Two-sided bounds on the ionization energies of H₂BF

H₂BF is planar (yz), with B–F in that order along the twofold axis z. It has B–H = 1.21 Å, B–F = 1.32 Å and ∠HBF = 118°. Ĥ is the Coulomb Hamiltonian of 10 electrons (6 more are frozen) in 9 orbitals: 4a₁² 1b₂² 1b₁² 5a₁² 2b₂² of Hartree–Fock (RHF) in cc-pVDZ, and the span of their 4 most occupied MP2 natural virtuals. Its rounded integrals define a finite-basis problem, not the continuum one. Energies are in eV, with totals counted from E(RHF) = −125.325 Eh. The Fock levels are 4a₁ −21.57 (72% on F), 1b₂ −19.12 (80% on F), 1b₁ −18.28 (91% on F), 5a₁ −16.98 (43% on H), 2b₂ −13.13 (53% on H), 6a₁ 15.70 (52% on B), 2b₁ 20.03, 7a₁ 27.77 and 3b₂ 27.92. Percentages are uncertified weights of orbitals on sets of like atoms and, below, of vectors in excitations i → a of the RHF determinant (only the largest are listed).

ψ is the lowest of 1408 ¹A₁ states (in C₂v). Bound the vertical ionization energies I₁ ≤ I₂ ≤ …, counted within each symmetry, to ²B₂, ²A₁ and ²B₁ states of H₂BF⁺ in the same orbitals, with trial spaces of up to n + 1 holes and n particles (1h, 2h1p, …) and sharp floors under higher levels. Bounds are rounded outwards. Widths are taken from the printed bounds; other table entries, intermediate steps and diagnostics use unrounded values.

As exceptions, the intervals for I + ε and comparisons between bounds come from the printed numbers. In the tables, the Ritz value θ₁ is an upper bound, and so is rounded up.

A converged Temple bound fixes ψ's energy at −2.6364. Counted from there, Ritz values θ_j are upper bounds on I_j. Let W be the Gram matrix of their residuals, with W₁₁ = σ₁². Let β_m be level m + 1, rounded down after an untimed diagonalization and proved by a Cholesky factorization, so that I_(m+1) ≥ β_m. If θ_m < β_m, the eigenvalues of the m×m matrix θ_j δ_jk − W_jk/√((β_m − θ_j)(β_m − θ_k)) are lower bounds on I₁ to I_m (Lehmann; Temple for m = 1).

²B₂ has 2252 states, beginning with 94% 2b₂ hole, 91% 1b₂ hole, 91% 1b₁ 2b₂ → 2b₁ and 69% 5a₁ 2b₂ → 6a₁, and β₁ = 17.34, β₂ = 34.54 and β₃ = 34.80. The bare 2b₂ hole has θ = 13.129 + 2.636, and 17% of its variance is from 2h1p terms; its largest part is 16% 4a₁ 1b₁ 2b₂ → 2b₁ 7a₁. At 3h2p, θ₁ = 12.601, θ₂ = 17.600, W₁₁ = 22.04, W₂₂ = 31.43 and |W₁₂| = 6.455. Temple gives I₁ ≥ 12.601 − 22.04/(17.34 − 12.601) ≈ 7.95. For m = 2 the diagonal is 12.601 − 22.04/21.939 = 11.60 and 17.600 − 31.43/16.940 = 15.74, and the coupling 6.455/√(21.939×16.940) = 0.335, so I₁ ≥ 11.56 and I₂ ≥ 15.77.
space | size | ms | θ₁ | σ₁ | I₁ ≥ (m = 1) | I₁ ≥ (m = 2) | I₁ ≥ (m = 3) | I₂ without β₁
1h | 2 | 10 | 15.77 | 15.5 | −138 | −3.93 | – | [3.89, 21.76]
2h1p | 31 | 15 | 14.55 | 12.7 | −43.28 | 4.23 | – | [13.11, 18.89]
3h2p | 215 | 17 | 12.61 | 4.69 | 7.95 | 11.56 | – | [15.77, 17.60]
4h3p | 744 | 63 | 12.50 | 3.09 | 10.52 | 12.05 | −1.28 | [17.14, 17.38]
5h4p | 1508 | 520 | 12.435 | 0.824 | 12.296 | 12.404 | 12.404 | [17.310, 17.346]
6h5p | 2037 | 1900 | 12.4318 | 0.327 | 12.4099 | 12.4269 | 12.4269 | [17.3402, 17.3424]
At 2h1p, m = 2 is 5.6 times as tight as Temple. At 4h3p, m = 3 is 7.0 times looser than Temple.

²A₁ has 2256 states, beginning with 93% 5a₁ hole, 91% 4a₁ hole, 81% 2b₂² → 6a₁ and 75% 1b₂ 2b₂ → 6a₁, and β₁ = 20.12, β₂ = 29.68 and β₃ = 34.42. The bare 5a₁ hole has θ = 16.976 + 2.636, and 16% of its variance is from 2h1p terms; its largest part is 17% 4a₁ 1b₁ 5a₁ → 2b₁ 7a₁. At 3h2p, Temple gives I₁ ≥ 16.504 − 4.732²/(20.12 − 16.504) ≈ 10.31.
space | size | ms | θ₁ | σ₁ | I₁ ≥ (m = 1) | I₁ ≥ (m = 2) | I₁ ≥ (m = 3) | I₂ without β₁
1h | 2 | 14 | 19.62 | 15.2 | −435 | −28.67 | – | [−2.65, 24.21]
2h1p | 32 | 17 | 18.32 | 12.1 | −62.51 | −2.21 | −92.63 | [12.54, 21.72]
3h2p | 214 | 18 | 16.51 | 4.73 | 10.31 | 14.74 | −12.67 | [17.24, 20.38]
4h3p | 748 | 68 | 16.39 | 2.98 | 14.00 | 15.67 | 15.86 | [19.87, 20.16]
5h4p | 1508 | 470 | 16.324 | 0.849 | 16.133 | 16.269 | 16.282 | [20.081, 20.130]
6h5p | 2042 | 1500 | 16.3203 | 0.305 | 16.2958 | 16.3133 | 16.3151 | [20.1228, 20.1255]
At 6h5p, m = 3 is 4.7 times as tight as Temple. At 3h2p, m = 3 is 4.7 times looser than Temple.

²B₁ has 2168 states, beginning with 93% 1b₁ hole, 58% 2b₂² → 2b₁, 84% 1b₂ 2b₂ → 2b₁ and 72% 1b₁ 5a₁ → 6a₁, and β₁ = 34.25, β₂ = 36.44 and β₃ = 36.60. The bare 1b₁ hole has θ = 18.281 + 2.636, and 50% of its variance is from 2h1p terms; its largest part is 13% 1b₁² → 2b₁. At 2h1p, Temple gives I₁ ≥ 17.808 − 8.783²/(34.25 − 17.808) ≈ 13.11.
space | size | ms | θ₁ | σ₁ | I₁ ≥ (m = 1) | I₁ ≥ (m = 2) | I₁ ≥ (m = 3)
1h | 1 | 5 | 20.92 | 17.4 | −1.83 | – | –
2h1p | 22 | 14 | 17.81 | 8.78 | 13.11 | −1359 | –
3h2p | 190 | 19 | 16.97 | 5.56 | 15.17 | −42.26 | –
4h3p | 711 | 58 | 16.727 | 1.19 | 16.645 | 16.654 | −77.918
5h4p | 1457 | 420 | 16.719 | 0.699 | 16.691 | 16.694 | 16.694
6h5p | 1978 | 1300 | 16.7164 | 0.0675 | 16.7160 | 16.7161 | 16.7161
At 4h3p, m = 3 is 1200 times looser than Temple.

The best bounds, including those from β, compare with Koopmans' theorem (ε is the Fock level, as rounded) as follows, for the distinct tabulated levels enclosed to within 2 eV:
state | largest part | I | width/I | Koopmans' −ε | I + ε
1 ²B₂ | 94% 2b₂ hole | [12.4269, 12.4318] | 0.039% | 13.13 | [−0.7031, −0.6982]
1 ²A₁ | 93% 5a₁ hole | [16.3151, 16.3203] | 0.032% | 16.98 | [−0.6649, −0.6597]
1 ²B₁ | 93% 1b₁ hole | [16.7161, 16.7164] | 0.0018% | 18.28 | [−1.5639, −1.5636]
2 ²B₂ | 91% 1b₂ hole | [17.3402, 17.3424] | 0.013% | 19.12 | [−1.7798, −1.7776]
2 ²A₁ | 91% 4a₁ hole | [20.1228, 20.1255] | 0.013% | 21.57 | [−1.4472, −1.4445]